Particular solutions in a notched quadrilateral

The vertices are A(0, 0), B(8, 5), C(1, 4) and D(2, 3), anticlockwise. Enclose the lowest eigenvalues of the continuum −∇² with hard walls.

Bounds are rounded outwards (lower ones down, upper ones up), and the relative error ε is rounded up.

In polar coordinates about a corner, with θ = 0 on the next side and continuous across the polygon, write [ν] = J_ν(1.78r) sin νθ. If ν is a multiple of 180°/angle, this vanishes on both adjacent sides. The sum u of the terms below solves −∇²u = 1.78²u exactly, and is fitted to be small on the walls. Every fit starts from an accurate finite-element estimate of the level.

corner | angle | terms | r, θ at (3.2, 3.2) | value there
A | 24.30° | −0.01[7.406] | 4.525, 13.0° | −0.0029
B | 23.88° | 0.02[7.539] | 5.126, 12.4° | 0.0066
C | 53.13° | −0.01[3.388] − 0.03[6.776] | 2.341, 25.0° | −0.0041
D | 258.69° | 1.13[0.696] + 0.06[1.392] − 0.85[2.087] + 0.36[2.783] + 1.1[3.479] − 0.77[4.175] − 0.1[4.871] − 0.15[5.567] + 0.14[6.262] − 0.35[6.958] | 1.217, 133.2° | 1.0048

side | u at its midpoint, corner by corner | proved bound on its size along the side
AB | −0.006 + 0.029 = 0.023 | 0.027
BC | −0.0005 − 0.0085 = −0.0090 | 0.017
CD | 0.00161 − 0.00042 = 0.00119 | 0.0019
DA | −0.0030 + 0.0010 = −0.0020 | 0.0063

On the disc of radius 1 about (3.2, 3.2), the angular mean of u is 1.004 J₀(1.78r), whose square integrates to 1.004²π×1²(J₀² + J₁²), with J₀ = 0.352 and J₁ = 0.581 at the rim. So ‖u‖ ≥ 1.20. Then ε = (wall maximum)√area/‖u‖ ≤ 0.027√11/1.20 ≤ 0.075, and Moler–Payne puts a level between 1.78²/(1 ± ε), in [2.94, 3.43]. It is λ₁, since finite elements prove λ₂ ≥ 5.41. Longer sums, with the wavenumber refitted, give:

terms | relative error ε | lower | upper | time
16 | 0.053 | 3.01 | 3.36 | 0.2 s
24 | 0.0061 | 3.161 | 3.201 | 0.3 s
32 | 0.0015 | 3.1759 | 3.1855 | 0.4 s
40 | 0.00018 | 3.1801 | 3.1813 | 0.4 s
48 | 6.1×10⁻⁵ | 3.18051 | 3.18091 | 0.5 s

With one corner left out and all 32 terms placed at the others, ε is 0.86 without D (ν = 0.696), 0.00089 without A (ν = 7.406), 0.00089 without B (ν = 7.539) and 0.00031 without C (ν = 3.388).

Higher levels are enclosed in the same way, and numbered by finite-element bounds on their neighbours.

level | the one before ≤ | the next ≥ | ε, 48 terms | enclosure
2 | 3.19 | 7.54 | 0.00012 | 5.4785 to 5.4800
3 | 5.48 | 8.81 | 0.00029 | 7.6619 to 7.6664
4 | 7.67 | 10.3 | 0.00084 | 8.969 to 8.986